Bottom of the lowest band, from local energies, in a simple cubic lattice with space group Pm3̄n

A particle in the infinite continuum has H = −∇² + V, where

V = 1.5 C₁ − 0.8 C₂
C₁ = cos 2x + cos 2y + cos 2z
C₂ = cos 2x cos y − cos 2x cos z + cyclic

Lengths are in units of a/2π and energies of (2πħ/a)²/2m, for a cube of side a. Reciprocal vectors G = (h, j, l) have integer entries, and |G|² = h² + j² + l². Bound the least energy E₀, which is measured from V's mean. “+ cyclic” adds the two images, under x → y → z → x, of all the terms before it in its sum.

Bounds are rounded outwards (lower ones down, upper ones up). Percentages come from the printed numbers.

Term by term V ≥ −(1.5×3 + 0.8×6) = −9.3, and subdividing the cell proves V ≥ v = −4.51. To improve on E₀ ≥ −4.51, write H = (∇ + ∇S)†·(∇ + ∇S) + ε, with S real and periodic. Here ε = V + ∇²S − |∇S|² is the local energy of exp(−S). The first term is nonnegative and annihilates exp(−S), so min ε ≤ E₀ ≤ max ε (Barta).

Build S from C₁ and C₂. Each symmetrized wave C below has −∇²C = tC, so its coefficient in ∇Cᵢ·∇Cⱼ is that in CᵢCⱼ times (tᵢ + tⱼ − t)/2.

wave | t | size at most
C₁ | 4 | 3
C₂ | 5 | 6
C₃ = cos(x + y) + cos(x − y) + cyclic | 2 | 6
C₄ = cos 2x cos y cos z + cyclic | 6 | 3
C₅ = cos(2x + 2y) + cos(2x − 2y) + cyclic | 8 | 6
C₆ = cos 3x cos y + cos 3x cos z + cyclic | 10 | 6
C₇ = cos 2x cos 2y cos 2z | 12 | 1
C₈ = cos 3x cos 2y − cos 3x cos 2z + cyclic | 13 | 6
C₉ = cos 3x cos 2y cos z + cos 3x cos y cos 2z + cyclic | 14 | 6
C₁₀ = cos 4x + cos 4y + cos 4z | 16 | 3
C₁₁ = cos 4x cos y − cos 4x cos z + cyclic | 17 | 6
C₁₂ = cos 4x cos y cos z + cyclic | 18 | 3
C₁₃ = cos(3x + 3y) + cos(3x − 3y) + cyclic | 18 | 6
C₁₄ = cos 4x cos 2y + cos 4x cos 2z + cyclic | 20 | 6

C₁² = 3/2 + C₅ + (1/2) C₁₀, so |∇C₁|² = 6 − 2 C₁₀
C₁C₂ = (1/2) C₂ − (1/2) C₈ + (1/2) C₁₁, so ∇C₁·∇C₂ = C₂ + C₈ − 2 C₁₁
C₂² = 3/2 − (3/4) C₃ + (1/2) C₁ + 2 C₄ − (1/2) C₅ − (1/2) C₆ − 3 C₇ + C₉ + (1/2) C₁₀ − C₁₂ − (1/4) C₁₃ + (1/4) C₁₄, so |∇C₂|² = 15/2 − 3 C₃ + (3/2) C₁ + 4 C₄ − (1/2) C₅ + 3 C₇ − 2 C₉ − (3/2) C₁₀ + 4 C₁₂ + C₁₃ − (5/4) C₁₄

For S = s₁C₁ + s₂C₂, ε has mean −6 s₁² − 7.5 s₂², and its terms include C₁ times 1.5 − 4 s₁ − 1.5 s₂² and C₂ times −0.8 − 5 s₂ − 2 s₁s₂.

The coefficients 0.375 and −0.16 would make ∇²S cancel V. Tuned for a term-by-term estimate, S = 0.36 C₁ − 0.13 C₂ gives
ε = −0.90435 + 0.03465 C₁ − 0.0564 C₂ + 0.0507 C₃ − 0.0676 C₄ + 0.00845 C₅ − 0.0507 C₇ + 0.0936 C₈ + 0.0338 C₉ + 0.28455 C₁₀ − 0.1872 C₁₁ − 0.0676 C₁₂ − 0.0169 C₁₃ + 0.021125 C₁₄.
The waves add up to at most 4.2230 in size, so E₀ ≥ −5.128, which is no better than v.

Tuned for the true minimum, S = 0.28 C₁ − 0.085 C₂ gives
ε = −0.5245875 + 0.3691625 C₁ − 0.3274 C₂ + 0.021675 C₃ − 0.0289 C₄ + 0.0036125 C₅ − 0.021675 C₇ + 0.0476 C₈ + 0.01445 C₉ + 0.1676375 C₁₀ − 0.0952 C₁₁ − 0.0289 C₁₂ − 0.007225 C₁₃ + 0.00903125 C₁₄.
Subdivision proves −1.323 ≤ ε ≤ 1.89 everywhere.

Since min ε is concave in S, it can be maximized numerically, and then proved by subdivision. The listed waves join S in order of their terms' sizes in the last ε above. The shortfall is measured from the upper end of −0.8828 ≤ E₀ ≤ −0.8827, which Ritz's method and a Schur complement give in 737 fully symmetric functions (the ground state is positive, so it has that symmetry).

waves in S | rounded coefficients of C₁, C₂ | E₀ ≥ | relative shortfall | time
C₁ and C₂ | 0.28, −0.085 | −1.323 | 50% | 0.2 s
+ C₁₀, C₁₁ | 0.32, −0.12 | −1.068 | 21% | 0.6 s
+ C₃, C₄, C₈ | 0.33, −0.12 | −1.021 | 16% | 0.7 s
+ C₅, C₆, C₇, C₉, C₁₂, C₁₃, C₁₄ | 0.34, −0.12 | −0.969 | 9.8% | 0.7 s

Add one wave to C₁ and C₂ and optimize again, for six of the twelve others. C₃ with a rounded coefficient of 0.0046 gives E₀ ≥ −1.309 (removing 3.2% of the shortfall) and C₁₀ with 0.0024 gives −1.257 (15%). C₄, C₈, C₉ and C₁₁ each remove little or nothing.

Second-order perturbation theory gives −1.5²×(3/2)/4 − 0.8²×(3/2)/5 ≈ −1.036, which is provably too low, by about 17% of |E₀|.